Testing the correlations of five spins 3/2

Let Cᵢⱼ = 4⟨Sᵢ·Sⱼ⟩, with ħ = 1. Does any state have these values?
  (a) C₁₂ = −8.3, C₁₃ = 1.3, C₁₄ = −6.7, C₁₅ = −2.8, C₂₃ = −10.3, C₂₄ = −2.3, C₂₅ = 1.8, C₃₄ = −3.7, C₃₅ = −1.8, C₄₅ = −3.3
  (b) C₁₂ = 3, C₁₃ = −10.3, C₁₄ = −7, C₁₅ = −6.5, C₂₃ = −5, C₂₄ = −8.8, C₂₅ = −8.3, C₃₄ = 2.5, C₃₅ = 2.5, C₄₅ = 1.3
  (c) C₁₂ = −1.5, C₁₃ = −1.5, C₁₄ = −8.5, C₁₅ = −9, C₂₃ = −15, C₂₄ = −1, C₂₅ = −2, C₃₄ = −0.5, C₃₅ = −1.5, C₄₅ = −2.5

(a) Each lies in a pair's range, [−15, 9]. The total spin S of a group fixes Σ Sᵢ·Sⱼ over its pairs at [S(S+1) − Σ s(s+1)]/2, and two groups with largest spins a ≥ b have a scalar product of at least −b(a + 1). So sums of C have floors, which the tables test on each group of sites.

For three sites, the sum over all pairs is at least 4·(3/4 − 3·(15/4))/2, at S = 1/2. The sum from each site in turn to the rest, such as C₁₂ + C₁₃, is at least 4·(−3/2)·4.
sites | all pairs ≥ −21 | each site with the rest ≥ −24
1 2 3 | −17.3 | −7, −18.6, −9
1 2 4 | −17.3 | −15, −10.6, −9
1 2 5 | −9.3 | −11.1, −6.5, −1
1 3 4 | −9.1 | −5.4, −2.4, −10.4
1 3 5 | −3.3 | −1.5, −0.5, −4.6
1 4 5 | −12.8 | −9.5, −10, −6.1
2 3 4 | −16.3 | −12.6, −14, −6
2 3 5 | −10.3 | −8.5, −12.1, 0
2 4 5 | −3.8 | −0.5, −5.6, −1.5
3 4 5 | −8.8 | −5.5, −7, −5.1

For four sites, the sum over all pairs is at least 4·(0 − 4·(15/4))/2, at S = 0. The sum from each site in turn to the rest, such as C₁₂ + C₁₃ + C₁₄, is at least 4·(−3/2)·(11/2). The three ways of splitting them into two pairs give sums such as C₁₃ + C₁₄ + C₂₃ + C₂₄, of at least 4·(−3)·4.
sites | all pairs ≥ −30 | each site with the rest ≥ −33 | two against two ≥ −48
1 2 3 4 | −30 | −13.7, −20.9, −12.7, −12.7 | −18, −29, −13
1 2 3 5 | −20.1 | −9.8, −16.8, −10.8, −2.8 | −10, −23.2, −7
1 2 4 5 | −21.6 | −17.8, −8.8, −12.3, −4.3 | −10, −16.7, −16.5
1 3 4 5 | −17 | −8.2, −4.2, −13.7, −7.9 | −15, −8.5, −10.5
2 3 4 5 | −19.6 | −10.8, −15.8, −9.3, −3.3 | −6, −15.5, −17.7

For five sites, the sum over all pairs is at least 4·(3/4 − 5·(15/4))/2, at S = 1/2. The sum from each site in turn to the rest, such as C₁₂ + C₁₃ + C₁₄ + C₁₅, is at least 4·(−3/2)·7.
sites | all pairs ≥ −36 | each site with the rest ≥ −42
1 2 3 4 5 | −36.1 | −16.5, −19.1, −14.5, −16, −6.1

So no state has them: C₁₂ + C₁₃ + C₁₄ + C₁₅ + C₂₃ + C₂₄ + C₂₅ + C₃₄ + C₃₅ + C₄₅ = −8.3 + 1.3 − 6.7 − 2.8 − 10.3 − 2.3 + 1.8 − 3.7 − 1.8 − 3.3 = −36.1 is 0.28% beyond its floor.

(b) Each lies in a pair's range, [−15, 9].

sites | all pairs ≥ −21 | each site with the rest ≥ −24
1 2 3 | −12.3 | −7.3, −2, −15.3
1 2 4 | −12.8 | −4, −5.8, −15.8
1 2 5 | −11.8 | −3.5, −5.3, −14.8
1 3 4 | −14.8 | −17.3, −7.8, −4.5
1 3 5 | −14.3 | −16.8, −7.8, −4
1 4 5 | −12.2 | −13.5, −5.7, −5.2
2 3 4 | −11.3 | −13.8, −2.5, −6.3
2 3 5 | −10.8 | −13.3, −2.5, −5.8
2 4 5 | −15.8 | −17.1, −7.5, −7
3 4 5 | 6.3 | 5, 3.8, 3.8

sites | all pairs ≥ −30 | each site with the rest ≥ −33 | two against two ≥ −48
1 2 3 4 | −25.6 | −14.3, −10.8, −12.8, −13.3 | −31.1, −6.5, −13.6
1 2 3 5 | −24.6 | −13.8, −10.3, −12.8, −12.3 | −30.1, −6, −13.1
1 2 4 5 | −26.3 | −10.5, −14.1, −14.5, −13.5 | −30.6, −11, −11
1 3 4 5 | −17.5 | −23.8, −5.3, −3.2, −2.7 | −8.5, −13, −13.5
2 3 4 5 | −15.8 | −22.1, 0, −5, −4.5 | −12.1, −9.5, −10

sites | all pairs ≥ −36 | each site with the rest ≥ −42
1 2 3 4 5 | −36.6 | −20.8, −19.1, −10.3, −12, −11

So no state has them: C₁₂ + C₁₃ + C₁₄ + C₁₅ + C₂₃ + C₂₄ + C₂₅ + C₃₄ + C₃₅ + C₄₅ = 3 − 10.3 − 7 − 6.5 − 5 − 8.8 − 8.3 + 2.5 + 2.5 + 1.3 = −36.6 is 1.7% beyond its floor.

(c) Each lies in a pair's range, [−15, 9].

sites | all pairs ≥ −21 | each site with the rest ≥ −24
1 2 3 | −18 | −3, −16.5, −16.5
1 2 4 | −11 | −10, −2.5, −9.5
1 2 5 | −12.5 | −10.5, −3.5, −11
1 3 4 | −10.5 | −10, −2, −9
1 3 5 | −12 | −10.5, −3, −10.5
1 4 5 | −20 | −17.5, −11, −11.5
2 3 4 | −16.5 | −16, −15.5, −1.5
2 3 5 | −18.5 | −17, −16.5, −3.5
2 4 5 | −5.5 | −3, −3.5, −4.5
3 4 5 | −4.5 | −2, −3, −4

sites | all pairs ≥ −30 | each site with the rest ≥ −33 | two against two ≥ −48
1 2 3 4 | −28 | −11.5, −17.5, −17, −10 | −26, −25.5, −4.5
1 2 3 5 | −30.5 | −12, −18.5, −18, −12.5 | −27.5, −27, −6.5
1 2 4 5 | −24.5 | −19, −4.5, −12, −13.5 | −20.5, −14, −14.5
1 3 4 5 | −23.5 | −19, −3.5, −11.5, −13 | −19.5, −13.5, −14
2 3 4 5 | −22.5 | −18, −17, −4, −6 | −5, −20, −20

So no state has them: C₁₂ + C₁₃ + C₁₅ + C₂₃ + C₂₅ + C₃₅ = −1.5 − 1.5 − 9 − 15 − 2 − 1.5 = −30.5 is 1.7% beyond its floor.